Comparing nine minima of two electrons on four charges 1/2

Two electrons move in the continuum around fixed charges 1/2, 1/2, 1/2 and 1/2. In atomic units Ĥ has their kinetic energy and all Coulomb energies, including C/R among the centres. E(R) is the lowest level of the symmetry named:
(a) X(1), X(2), X(3) and X(4) form a chain with bonds R, bond angles of 120° and a dihedral angle of 180°: ¹Ag of C2h
(b) The bonds X(1)–X(2) and X(3)–X(4) have length R and are perpendicular to each other and to the line between their midpoints, which are R apart: ¹A₁ of D2d
(c) The bonds X(1)–X(2) and X(3)–X(4) have length R and are perpendicular to each other and to the line between their midpoints, which are 3R/2 apart: ¹A₁ of D2d
(d) Two equilateral triangles of side R share the edge X(1)–X(2) and have their tips at X(3) and X(4), with a dihedral angle of 120°: ¹A₁ of C2v
(e) X(1), X(2), X(3) and X(4) lie on a line in that order, with spacing R: ¹Σu⁺ (transforming like z) of D∞h
(f) X(1), X(2), X(3) and X(4) lie on a line in that order, with spacing R: ³Σg⁺ (totally symmetric) of D∞h
(g) X(1), X(2), X(3) and X(4) lie on a line in that order, with spacing R: ³Πu (transforming like x) or ³Φu of D∞h
(h) X(1), X(2), X(3) and X(4) lie on a line in that order, with spacing R: ³Σu⁺ (transforming like z) of D∞h
(i) X(2), X(3) and X(4) form an equilateral triangle, at a distance R from X(1) at its centre: ¹E′ of D3h
How do their minima over R compare?

Bounds are rounded outwards (lower ones down, upper ones up). Differences between minima and their percentages come from the printed bounds.

At sizes chosen from an uncertified scan of each curve, correlated Gaussians give upper bounds. Lower bounds come from Bazley's projection of the repulsion, or from Temple's inequality weighted by the inverse kinetic energy, with Bazley's bound on the next level of the same symmetry. Near each minimum:

curve | C | enclosures of E at sizes R
(a) | 3·(1/4)/1 + 2·(1/4)/1.732 + (1/4)/2.646 ≈ 1.133 | [−0.54436985, −0.54436694] at 1.627, [−0.54437532, −0.54437237] at 1.64, [−0.54436955, −0.54436650] at 1.645
(b) | 2·(1/4)/1 + 4·(1/4)/1.225 ≈ 1.316 | [−0.59686404, −0.59686220] at 1.695, [−0.59686619, −0.59686470] at 1.7, [−0.59686343, −0.59686193] at 1.705
(c) | 2·(1/4)/1 + 4·(1/4)/1.658 ≈ 1.103 | [−0.56686621, −0.56686393] at 1.477, [−0.56687157, −0.56686868] at 1.49, [−0.56686512, −0.56686195] at 1.494
(d) | 5·(1/4)/1 + (1/4)/1.5 ≈ 1.417 | [−0.59236680, −0.59236542] at 1.843, [−0.59236925, −0.59236783] at 1.85, [−0.59236684, −0.59236537] at 1.854
(e) | 3·(1/4)/1 + 2·(1/4)/2 + (1/4)/3 ≈ 1.083 | [−0.36276001, −0.36275100] at 2.985, [−0.36277813, −0.36276832] at 3.05, [−0.36275704, −0.36274703] at 3.08
(f) | 3·(1/4)/1 + 2·(1/4)/2 + (1/4)/3 ≈ 1.083 | [−0.34777476, −0.34776736] at 4.02, [−0.34778865, −0.34778074] at 4.07, [−0.34777383, −0.34776545] at 4.12
(g) | 3·(1/4)/1 + 2·(1/4)/2 + (1/4)/3 ≈ 1.083 | [−0.2983810, −0.2983119] at 2.5, [−0.2985092, −0.2984398] at 2.58, [−0.2984046, −0.2983288] at 2.66
(h) | 3·(1/4)/1 + 2·(1/4)/2 + (1/4)/3 ≈ 1.083 | [−0.46144190, −0.46144077] at 2.443, [−0.46144471, −0.46144324] at 2.45, [−0.46144225, −0.46144073] at 2.461
(i) | 3·(1/4)/1 + 3·(1/4)/1.732 ≈ 1.183 | [−0.353221, −0.353092] at 3.22, [−0.353552, −0.353383] at 3.42, [−0.3531930, −0.3531009] at 3.63

Scaling lengths by R turns R²Ĥ into a kinetic energy plus R times a fixed potential, so R²E is concave and lies above its chords. The chords through those sizes bound the minimum, and chords through further ones, which are not listed, show that E is higher in the rest of the range given. Where that range is open at one end or both, bounds without the electrons' repulsion cover what remains. A minimum over less than all R may be only local.

curve | sizes solved | range | R at the minimum | minimum | above (b)
(a) | 13 | all R | 1.627 to 1.645 | [−0.5443815, −0.54437237] | [0.05248320, 0.05249433] (±0.011%)
(b) | 12 | all R | 1.695 to 1.705 | [−0.5968667, −0.59686470] | —
(c) | 12 | all R | 1.477 to 1.494 | [−0.5668800, −0.56686868] | [0.02998470, 0.02999802] (±0.022%)
(d) | 13 | all R | 1.843 to 1.854 | [−0.5923704, −0.59236783] | [0.00449430, 0.00449887] (±0.051%)
(e) | 13 | R ≤ 10 | 2.985 to 3.08 | [−0.3628118, −0.36276832] | [0.23405290, 0.23409838] (±0.0097%)
(f) | 13 | R ≤ 12 | 4.02 to 4.12 | [−0.3477960, −0.34778074] | [0.24906870, 0.24908596] (±0.0035%)
(g) | 11 | R ≤ 14 | 2.5 to 2.66 | [−0.298536, −0.2984398] | [0.29832870, 0.2984269] (±0.016%)
(h) | 12 | R ≤ 9 | 2.443 to 2.461 | [−0.4614460, −0.46144324] | [0.13541870, 0.13542346] (±0.0018%)
(i) | 11 | R ≤ 16 | 3.22 to 3.63 | [−0.35374, −0.353383] | [0.24312470, 0.2434837] (±0.074%)

The minima are ordered (b) < (d) < (c) < (a) < (h) < (e) < (i) < (f) < (g). At R = 1.7, (b) is at least 0.00449430 below each of the others anywhere in its range. Nothing is proved about other shapes.